A Robin wall in a quartic potential

(a) A particle on x > 0, with ψ′(0) = −2ψ(0), has H = −d²/dx² + V with V = 4x⁴ + x²/2 − 9x (ħ²/2m = 1). Enclose its lowest energy E₀.
(b) As in (a), with V = 4x⁴ + x² − 9x.
(c) As in (a), with V = 4x⁴ + 4x² − 9x.

Bounds are rounded outwards (lower ones down, upper ones up). Gaps and percentages come from the rounded numbers as printed.

(a) The energy is ∫(ψ′² + Vψ²) − 2ψ(0)². Completing the square with any W gives ∫((ψ′ + Wψ)² + Uψ²), with U = V + W′ − W², plus a boundary term. The boundary term is (W(0) − 2)ψ(0)², so W(0) = 2 gives E₀ ≥ inf U.

For W = 2, U = 4x⁴ + x²/2 − 9x − 4, and
  U + 37/4 = 4x⁴ + x²/2 − 9x + 21/4 = 4(x² − 5/8)² + (11/2)(x − 9/11)² + 1/176 ≥ 0
so E₀ ≥ −37/4 = −9.25.

With W = 2 + ax, inf U is largest near a = −1.83. For W = 2 − 2x, U = 4x⁴ + x²/2 − 9x − 2 − (4x² − 8x + 4), and
  U + 15/2 = 4x⁴ − 7x²/2 − x + 3/2 = (x − 3/4)²(4x² + 6x + 5/4) + 2(x − 5/8)² + 1/64 ≥ 0
so E₀ ≥ −15/2 = −7.5.

With W = 2 + ax + bx², inf U is largest near a = −2.39 and b = 2.00. For W = 2 − 7x/3 + 2x², U = 4x⁴ + x²/2 − 9x + 4x − 7/3 − (4x⁴ − 28x³/3 + 121x²/9 − 28x/3 + 4), and
  U + 323/50 = 28x³/3 − 233x²/18 + 13x/3 + 19/150 = (28/3)x(x − 7/10)² + (11/90)(x − 54/55)² + 73/8250 ≥ 0
so E₀ ≥ −323/50 = −6.46.

Upper bound. In this form of the energy a trial state needs no condition at 0. Take ψ = φ = e^(−2x), so that ψ′/φ = −2. Averaging over the normalized φ², ⟨xⁿ⁺¹⟩/⟨xⁿ⟩ = (n + 1)/4, so ⟨x⟩ = 1/4, ⟨x²⟩ = 1/8 and ⟨x⁴⟩ = 3/32. Then
  kinetic = 4
  potential = ⟨4x⁴ + x²/2 − 9x⟩ = 3/8 + 1/16 − 9/4 = −29/16
Also ψ(0)²/∫φ² = 4, so E₀ ≤ (4 − 29/16 − 8) = −93/16 < −5.81.

So −6.46 ≤ E₀ ≤ −5.81, a gap of 20% of the height above the sum of min V and the bare contact level (3.22). Numerically (uncertified) E₀ ≈ −6.020. On the same scale the lower bounds −9.25, −7.50 and −6.46 miss it by 100%, 46% and 14%, and the upper by 6.5%.

(b) The boundary term is (W(0) − 2)ψ(0)², so W(0) = 2 gives E₀ ≥ inf U.

For W = 2, U = 4x⁴ + x² − 9x − 4, and
  U + 447/50 = 4x⁴ + x² − 9x + 247/50 = 4(x² − 3/5)² + (81/14)(x − 7/9)² + x²/70 ≥ 0
so E₀ ≥ −447/50 = −8.94.

With W = 2 + ax, inf U is largest near a = −1.87. For W = 2 − 2x, U = 4x⁴ + x² − 9x − 2 − (4x² − 8x + 4), and
  U + 29/4 = 4x⁴ − 3x² − x + 5/4 = x(x − 2/3)²(4x + 16/3) + (7/3)(x − 13/18)² + 8/243 ≥ 0
so E₀ ≥ −29/4 = −7.25.

With W = 2 + ax + bx², inf U is largest near a = −2.27 and b = 2.00. For W = 2 − 9x/4 + 15x²/8, U = 4x⁴ + x² − 9x + 15x/4 − 9/4 − (225x⁴/64 − 135x³/16 + 201x²/16 − 9x + 4), and
  U + 19/3 = (x − 2/3)²(31x²/64 + 9x + 3/16) + x³/12 + 5x²/144 ≥ 0
so E₀ ≥ −19/3 > −6.334.

Upper bound. Take ψ = φ = e^(−2x), so that ψ′/φ = −2. Averaging over the normalized φ², ⟨xⁿ⁺¹⟩/⟨xⁿ⟩ = (n + 1)/4, so ⟨x⟩ = 1/4, ⟨x²⟩ = 1/8 and ⟨x⁴⟩ = 3/32. Then
  kinetic = 4
  potential = ⟨4x⁴ + x² − 9x⟩ = 3/8 + 1/8 − 9/4 = −7/4
Also ψ(0)²/∫φ² = 4, so E₀ ≤ (4 − 7/4 − 8) = −23/4 = −5.75.

Take ψ = (1 + 2x + 5x²)φ with φ = e^(−4x), so that ψ′/φ = −20x² + 2x − 2. Averaging over the normalized φ², ⟨xⁿ⁺¹⟩/⟨xⁿ⟩ = (n + 1)/8, so ⟨x⟩ = 1/8, ⟨x²⟩ = 1/32, ⟨x³⟩ = 3/256, ⟨x⁴⟩ = 3/512, ⟨x⁵⟩ = 15/4096, ⟨x⁶⟩ = 45/16384, ⟨x⁷⟩ = 315/131072 and ⟨x⁸⟩ = 315/131072. Then
  norm = ⟨25x⁴ + 20x³ + 14x² + 4x + 1⟩ = 75/512 + 15/64 + 7/16 + 1/2 + 1 = 1187/512
  kinetic = ⟨400x⁴ − 80x³ + 84x² − 8x + 4⟩ = 75/32 − 15/16 + 21/8 − 1 + 4 = 225/32
  potential = ⟨100x⁸ + 80x⁷ + 81x⁶ − 189x⁵ − 162x⁴ − 122x³ − 35x² − 9x⟩ = 7875/32768 + 1575/8192 + 3645/16384 − 2835/4096 − 243/256 − 183/128 − 35/32 − 9/8 = −151871/32768
Also ψ(0)²/∫φ² = 8, so E₀ ≤ (225/32 − 151871/32768 − 16)/(1187/512) < −5.867.

So −6.334 ≤ E₀ ≤ −5.867, a gap of 16% of the height above the sum of min V and the bare contact level (2.99). Numerically (uncertified) E₀ ≈ −5.9413. On the same scale the lower bounds −8.940, −7.250 and −6.334 miss it by 100%, 44% and 13%, and the upper bounds −5.750 and −5.867 by 6.4% and 2.5%.

(c) The boundary term is (W(0) − 2)ψ(0)², so W(0) = 2 gives E₀ ≥ inf U.

For W = 2, U = 4x⁴ + 4x² − 9x − 4, and
  U + 38/5 = 4x⁴ + 4x² − 9x + 18/5 = x(x − 1/2)²(4x + 4) + 7(x − 5/7)² + 1/35 ≥ 0
so E₀ ≥ −38/5 = −7.6.

With W = 2 + ax, inf U is largest near a = −1.90. For W = 2 − 2x, U = 4x⁴ + 4x² − 9x − 2 − (4x² − 8x + 4), and
  U + 19/3 = 4x⁴ − x + 1/3 = x(x − 1/2)²(4x + 4) + 3(x − 1/3)² ≥ 0
so E₀ ≥ −19/3 > −6.334.

With W = 2 + ax + bx², inf U is largest near a = −1.68 and b = 2.00. For W = 2 − 17x/10 + 19x²/10, U = 4x⁴ + 4x² − 9x + 19x/5 − 17/10 − (361x⁴/100 − 323x³/50 + 1049x²/100 − 34x/5 + 4), and
  U + 57/10 = 39x⁴/100 + 323x³/50 − 649x²/100 + 8x/5 = x(x − 1/2)²(39x/100 + 949/160) + (147/160)x(x − 5/14)² ≥ 0
so E₀ ≥ −57/10 = −5.7.

Upper bound. Take ψ = (1 + 3x/2)φ with φ = e^(−3x), so that ψ′/φ = −9x/2 − 3/2. Averaging over the normalized φ², ⟨xⁿ⁺¹⟩/⟨xⁿ⟩ = (n + 1)/6, so ⟨x⟩ = 1/6, ⟨x²⟩ = 1/18, ⟨x³⟩ = 1/36, ⟨x⁴⟩ = 1/54, ⟨x⁵⟩ = 5/324 and ⟨x⁶⟩ = 5/324. Then
  norm = ⟨9x²/4 + 3x + 1⟩ = 1/8 + 1/2 + 1 = 13/8
  kinetic = ⟨81x²/4 + 27x/2 + 9/4⟩ = 9/8 + 9/4 + 9/4 = 45/8
  potential = ⟨9x⁶ + 12x⁵ + 13x⁴ − 33x³/4 − 23x² − 9x⟩ = 5/36 + 5/27 + 13/54 − 11/48 − 23/18 − 3/2 = −1055/432
Also ψ(0)²/∫φ² = 6, so E₀ ≤ (45/8 − 1055/432 − 12)/(13/8) = −293/54 < −5.425.

Take ψ = (1 + 2x + 4x²)φ with φ = e^(−4x), so that ψ′/φ = −16x² − 2. Averaging over the normalized φ², ⟨xⁿ⁺¹⟩/⟨xⁿ⟩ = (n + 1)/8, so ⟨x⟩ = 1/8, ⟨x²⟩ = 1/32, ⟨x³⟩ = 3/256, ⟨x⁴⟩ = 3/512, ⟨x⁵⟩ = 15/4096, ⟨x⁶⟩ = 45/16384, ⟨x⁷⟩ = 315/131072 and ⟨x⁸⟩ = 315/131072. Then
  norm = ⟨16x⁴ + 16x³ + 12x² + 4x + 1⟩ = 3/32 + 3/16 + 3/8 + 1/2 + 1 = 69/32
  kinetic = ⟨256x⁴ + 64x² + 4⟩ = 3/2 + 2 + 4 = 15/2
  potential = ⟨64x⁸ + 64x⁷ + 112x⁶ − 64x⁵ − 92x⁴ − 92x³ − 32x² − 9x⟩ = 315/2048 + 315/2048 + 315/1024 − 15/64 − 69/128 − 69/64 − 1 − 9/8 = −1721/512
Also ψ(0)²/∫φ² = 8, so E₀ ≤ (15/2 − 1721/512 − 16)/(69/32) = −6073/1104 < −5.500.

So −5.700 ≤ E₀ ≤ −5.500, a gap of 10% of the height above the sum of min V and the bare contact level (1.92). Numerically (uncertified) E₀ ≈ −5.5338. On the same scale the lower bounds −7.600, −6.334 and −5.700 miss it by 108%, 42% and 8.7%, and the upper bounds −5.425 and −5.500 by 5.7% and 1.8%.